Density-matrix bounds for HAsO as the As–H bond stretches, (10e, 8o)

The model geometry is Cs, with these bond lengths in Å: As–O 1.63; As–H 1.57. Angle: H–As–O 102°. From there As–H is set to r = 1.3, 1.57, 1.9, 2.3 and 2.7 Å, the pieces moving rigidly. At each point H is the Coulomb Hamiltonian of 10 electrons in the 8 natural orbitals of a ¹A′ CASSCF/cc-pVDZ solution, with 16 inner orbitals (12 a′, 4 a″) kept full. This finite model is defined by its integrals in double precision, and its lower bounds say nothing about the continuum.

Orbitals at 1.57 Å (Cs labels; main atomic weights; outer means beyond the valence shells):
1 (a′): mainly s; O 2s 67%, As 4s 26%
2 (a′): mixed; As 4s 51%, O 2s 22%
3 (a′): O 2p
4 (a′): σ(As–O); O 2p 70%, As 4p 26%
5 (a″): π(As–O); O 2p 67%, As 4p 32%
6 (a″): π*(As–O); As 4p 61%, O 2p 32%
7 (a′): σ*(As–O); As 4p 46%, O 2p 20%, non-valence 17%
8 (a′): outer O p

E(r) is H's lowest singlet eigenvalue, in millihartree (mEh) from −2309.544 hartree. The correlation energy will mean its depth below the restricted Hartree–Fock solution of H that is reached from Φ, the closed-shell determinant of these orbitals with most weight in that state. How do the lower bounds hold up along this path, and do MP2 or coupled cluster fall below them?

Energy bounds are rounded outwards (lower ones down, upper ones up), and MP2, CCSD and CCSD(T) energies towards E. The bounds' gaps, and the percentages that follow, come from the printed numbers.

⟨H⟩ is linear in the one- and two-electron density matrices (the moments), so its minimum under conditions that every state obeys is a lower bound, here certified in interval arithmetic. The minimizing moments are called the optimum. With annihilators a, occupations n = a†a and their total N, ⟨B†B⟩ ≥ 0 for any linear combination B of monomials aa (D), a†a† (Q) or a†a (G). For aaa (T1) or a†aa (T2), the three-electron terms cancel in ⟨B†B + BB†⟩ ≥ 0. The moments are spin-invariant, and obey the sum rules ⟨X(N − 10)⟩ = ⟨XS_z⟩ = 0 for X = 1 or a†a.

Full CI gives the trial state Ψ (¹A′), which is numerically exact, so the gaps below are the lower bounds' own slack.
r | natural occupations | weight of Φ | correlation energy | E ≤
1.3 Å | 2.00 2.00 1.98 1.97 1.92 0.09 0.04 0.02 | 0.93 | 131 | −103.881
1.57 Å | 2.00 2.00 1.97 1.97 1.92 0.08 0.04 0.02 | 0.93 | 132 | −133.153
1.9 Å | 2.00 2.00 1.97 1.96 1.92 0.08 0.04 0.03 | 0.93 | 136 | −111.218
2.3 Å | 2.00 2.00 1.96 1.96 1.92 0.08 0.04 0.04 | 0.93 | 141 | −68.676
2.7 Å | 2.00 2.00 1.96 1.96 1.92 0.08 0.04 0.04 | 0.92 | 145 | −29.152

Lower bounds, with each gap as a share of the correlation energy:
r | DQ | DQG | DQG+T1 | DQG+T1+T2
1.3 Å | −733 (480%) | −111.28 (5.6%) | −109.12 (4.0%) | −104.464 (0.45%)
1.57 Å | −784 (493%) | −140.66 (5.7%) | −138.50 (4.1%) | −133.767 (0.47%)
1.9 Å | −799 (506%) | −118.99 (5.7%) | −116.83 (4.1%) | −111.899 (0.50%)
2.3 Å | −805 (522%) | −76.86 (5.8%) | −74.66 (4.2%) | −69.464 (0.56%)
2.7 Å | −801 (532%) | −37.67 (5.9%) | −35.44 (4.3%) | −30.042 (0.61%)
mean seconds | 0.2 | 0.3 | 0.7 | 5.1

Next is the DQG optimum, uncertified. An eigenvalue is the least value of a condition's mean square over B with coefficients of norm 1 (– if above −10⁻⁵).
r | DQG gap | largest difference from Ψ's occupations | T1 eigenvalue | T2 eigenvalue | gap closed by T1
1.3 Å | 7.399 | 0.013 | −0.0033 | −0.0054 | 29%
1.57 Å | 7.507 | 0.014 | −0.0034 | −0.0053 | 29%
1.9 Å | 7.772 | 0.014 | −0.0035 | −0.0055 | 28%
2.3 Å | 8.184 | 0.015 | −0.0037 | −0.0058 | 27%
2.7 Å | 8.518 | 0.015 | −0.0037 | −0.0059 | 26%

At 1.57 Å, Ψ has the leading weights |22222000⟩ 0.930, |22220200⟩ 0.026, |22211110⟩ 0.014 (digits are occupations of that point's natural orbitals, in order). The DQG optimum violates T2, for example on orbitals 3 [O 2p], 7 [σ*(As–O)] and 8 [outer O p]. For B = a†₇↑a₈↑a₃↑ (braces are anticommutators), {B†, B} = n₃↑(1−n₇↑)n₈↑ + (1−n₃↑)n₇↑(1−n₈↑) = n₇↑ − n₃↑n₇↑ + n₃↑n₈↑ − n₇↑n₈↑ has the mean 0.0011 in Ψ, but −0.0010 in that optimum. Alone, this inequality gives E ≥ −140.56, closing 1.3% of the gap.

That optimum also violates T1, for example on orbitals 3 [O 2p], 4 [σ(As–O)] and 8 [outer O p]. For B = a₈↑a₄↑a₃↑, {B†, B} = n₃↑n₄↑n₈↑ + (1−n₃↑)(1−n₄↑)(1−n₈↑) = 1 − n₃↑ − n₄↑ − n₈↑ + n₃↑n₄↑ + n₃↑n₈↑ + n₄↑n₈↑ has the mean 0.0005 in Ψ, but −0.0008 in that optimum. Alone, this inequality gives E ≥ −140.57, closing 1.2% of the gap.

At 2.7 Å, where the DQG gap is largest in mEh, Ψ has the leading weights |22222000⟩ 0.922, |22220200⟩ 0.021, |22211110⟩ 0.014. The DQG optimum violates T2, for example on orbitals 4 [in-plane π(As–O)], 6 [π*(As–O)] and 7 [σ*(As–H)]. For B = a†₆↓a₇↑a₄↑, {B†, B} = n₄↑(1−n₆↓)n₇↑ + (1−n₄↑)n₆↓(1−n₇↑) = n₆↓ − n₄↑n₆↓ + n₄↑n₇↑ − n₆↓n₇↑ has the mean 0.0011 in Ψ, but −0.0013 in that optimum. Alone, this inequality gives E ≥ −37.64, closing 0.4% of the gap.

That optimum also violates T1, for example on orbitals 2 [mainly s], 5 [π(As–O)] and 6 [π*(As–O)]. Take B₁ = a₅↑a₂↓a₂↑ and B₂ = a₆↓a₆↑a₅↑.
rounded mean of | Ψ | DQG
{B₁†, B₁} = n₂↑n₂↓n₅↑ + (1−n₂↑)(1−n₂↓)(1−n₅↑) = 1 − n₂↑ − n₂↓ − n₅↑ + n₂↑n₂↓ + n₂↑n₅↑ + n₂↓n₅↑ | 0.9596 | 0.9563
{B₂†, B₂} = n₅↑n₆↑n₆↓ + (1−n₅↑)(1−n₆↑)(1−n₆↓) | 0.0026 | 0.0006
{B₁†, B₂} = [n₅↑ + (1−n₅↑)]a†₂↑a†₂↓a₆↓a₆↑ = a†₂↑a†₂↓a₆↓a₆↑ | −0.0366 | −0.0443
In the last column the cross term's size exceeds the Cauchy–Schwarz limit √(0.9563×0.0006) = 0.0240. For B = B₁ + 15B₂, ⟨B†B + BB†⟩ = 0.9563 + 225×0.0006 − 30×0.0443 = −0.2377, against 0.4466 in Ψ. Alone, this 2×2 block gives E ≥ −37.65, closing 0.2% of the gap.

MP2, CCSD (iterated from the CISD amplitudes) and CCSD(T) are floating-point values for the same H, on the restricted Hartree–Fock solution that Φ relaxes to. A value below a lower bound is marked with the first rung that shows it. Unmarked values lie above E.
r | HOMO–LUMO gap (hartree) | MP2 | CCSD | CCSD(T)
1.3 Å | 0.64 | −107.9 < DQG+T1+T2 | −101.6 | −102.43
1.57 Å | 0.65 | −138.2 < DQG+T1+T2 | −130.8 | −131.68
1.9 Å | 0.66 | −118.0 < DQG+T1 | −108.5 | −109.67
2.3 Å | 0.67 | −77.9 < DQG | −65.4 | −67.03
2.7 Å | 0.68 | −40.4 < DQG | −25.3 | −27.42
MP2 is below this H's exact energy at 1.3 Å, 1.57 Å, 1.9 Å, 2.3 Å and 2.7 Å, at 2.7 Å by at least −30.042 − (−40.4) = 10.358 mEh (7.1% of the correlation energy).

One point's lower bound and another's upper bound enclose E(2.7 Å) − E(1.57 Å), which the trial energies put at 104.001.
conditions | at least | at most | width over that
DQG | −37.67 − (−133.153) = 95.483 | −29.152 − (−140.66) = 111.508 | 15%
DQG+T1 | −35.44 − (−133.153) = 97.713 | −29.152 − (−138.50) = 109.348 | 11%
DQG+T1+T2 | −30.042 − (−133.153) = 103.111 | −29.152 − (−133.767) = 104.615 | 1.4%
DQG proves that 1.57 Å is the lowest of these points in this orbital space, whereas DQ cannot rule out 1.3 Å, 1.9 Å, 2.3 Å or 2.7 Å.